Closed-walk bounds for the Kitaev model on a modulated honeycomb lattice, K = (3, 2, 1, 2)

Spins 1/2, with their three Pauli matrices Γ, sit on an infinite honeycomb lattice with a periodic pattern of couplings. Its 2D cell has eight sites (A1 to A4, B1 to B4), and B4(0,−1) is B4 shifted by (0,−1) cells. Each cell's twelve bonds form four symmetry classes:
class 1, K₁ = 3: A1–A2, A3–A4 (making dimers)
class 2, K₂ = 2: A1–B4(0,−1), A2–B1, A3–B3, A4–B2(0,1) (making dimers)
class 3, K₃ = 1: B1–B4, B2–B3 (making dimers)
class 4, K₄ = 2: A1–B2, A2–B3(−1,0), A3–B1, A4–B4(1,0) (making dimers)
A site uses a different Γ for each of its bonds in H = Σ K ΓᵢΓⱼ. Bound the ground-state energy per site, e, without assuming a flux sector.

Bounds are rounded outwards (lower ones down, upper ones up). Gaps come from the printed bounds.

Kitaev's mapping turns H into free Majorana fermions with conserved bond signs uᵢⱼ = −uⱼᵢ = ±1. For the best signs, e = −⟨|ε|⟩/2, averaged over the eigenvalues ε of Mᵢⱼ = iKuᵢⱼ. Row sums show |ε| ≤ 7. The moments μₙ = ⟨εⁿ⟩ count closed walks, and odd loops cancel against their reverses. Let w₁, w₂, w₃, w₄, w₅ be the mean product of iu around these loops, from −1 (π flux) to 1:
w₁: A1–A2–B1–A3–B3–B2, four hexagons a cell
w₂: A1–A2–B1–A3–B3–A2(1,0)–A1(1,0)–B4(1,−1)–A4(0,−1)–B2, two decagons a cell
w₃: A1–A2–B3(−1,0)–A3(−1,0)–A4(−1,0)–B4–B1–A3–B3–B2, four decagons a cell
w₄: A1–A2–B1–B4–A1(0,1)–B2(0,1)–A4–A3–B3–B2, four decagons a cell
w₅: A1–B2–B3–A3–B1–A2–B3(−1,0)–B2(−1,0)–A4(−1,−1)–B4(0,−1), two decagons a cell
With ΣK² = 17 at A1 and 9 at B1,
  μ₂ = 13
  μ₄ = 297
  μ₆ = 7669 + 288w₁
  μ₈ = 209105 + 19968w₁
  μ₁₀ = 5900253 + 987840w₁ + 11520w₂ + 5760w₃ + 5760w₄ + 1280w₅

Cauchy–Schwarz gives e ≥ −√μ₂/2 ≥ −1.8028. An even polynomial that touches t = |ε| from above at 2 and 5 uses more:
  5900 + 2211t² − 68t⁴ + t⁶ − 6860t = (t − 2)²(t − 5)²(59 + 14t + t²) ≥ 0.
Averaging gives 6860⟨|ε|⟩ ≤ 22116 + 288w₁, which is at most 22404, at w₁ = 1. So e ≥ −5601/3430 > −1.6330.

For a trial sector, take u = 1 along each bond as listed, but −1 on A3–B3, B1–B4 and A1–B2, repeated in every cell. Then w₁ = 1, w₂ = 1, w₃ = 1, w₄ = 1 and w₅ = 1, and this sector has μ₄ = 297 and μ₆ = 7957. Hölder's inequality gives e ≤ −√(μ₂³/μ₄)/2 ≤ −1.3598, and polynomials under |ε| of degree 8, 12, 16 and 60 give −1.4914, −1.5540, −1.5720 and −1.5911. An uncertified band sum is −1.5919.

Any even polynomial above |ε| on [0, 7] bounds e from below once every loop is given its worst flux. A linear program picks one of each degree, and Sturm's theorem checks it. The last two columns describe the uncertified optimum, and like the gap they use the loop relations.
degree | loop types | e ≥ | with loop relations | relative gap to −1.5911 | touches at t | w₁, w₂, w₃, w₄
2 | 0 | −1.8028 | −1.8028 | 13% | 3.6 | –
4 | 0 | −1.7131 | −1.7131 | 7.7% | 3.1, 7.0 | –
6 | 1 | −1.6296 | −1.6296 | 2.4% | 2.1, 5.3 | 1
8 | 1 | −1.6180 | −1.6180 | 1.7% | 1.9, 5.1, 7.0 | 1
10 | 5 | −1.6052 | −1.6052 | 0.89% | 1.6, 4.3, 5.7 | 1, 1, 1, 1
12 | 7 | −1.6038 | −1.6032 | 0.76% | 1.6, 4.1, 5.6, 7.0 | 1, 1, 1, 1
14 | 24 | −1.6014 | −1.5995 | 0.53% | 1.4, 3.3, 4.9, 5.9 | 1, 1, 1, 1
16 | 45 | −1.6013 | −1.5984 | 0.46% | 1.4, 3.0, 4.7, 5.8, 7.0 | 1, 1, 1, 1
18 | 147 | −1.6012 | −1.5960 | 0.31% | 1.2, 2.4, 4.3, 5.3, 6.0 | 1, 1, 1, 1
The 9254 loop relations at degree 18 are among the linear inequalities that follow when two loops' signs fix that of a third.

The best lower bound is the table's entry for degree 18 with loop relations, from a separate polynomial that isn't printed. So −1.5960 ≤ e ≤ −1.5911. At degree 18 with the loop relations, w₁ ≤ 0.8 would force e ≥ −1.5909, so over 90% of those hexagons have zero flux; and w₂ ≤ 0.68 would force e ≥ −1.5910, so over 84% of those decagons have zero flux; and w₃ ≤ 0.66 would force e ≥ −1.5909, so over 83% of those decagons have zero flux. Only w₁, w₂ and w₃ were tested in this way.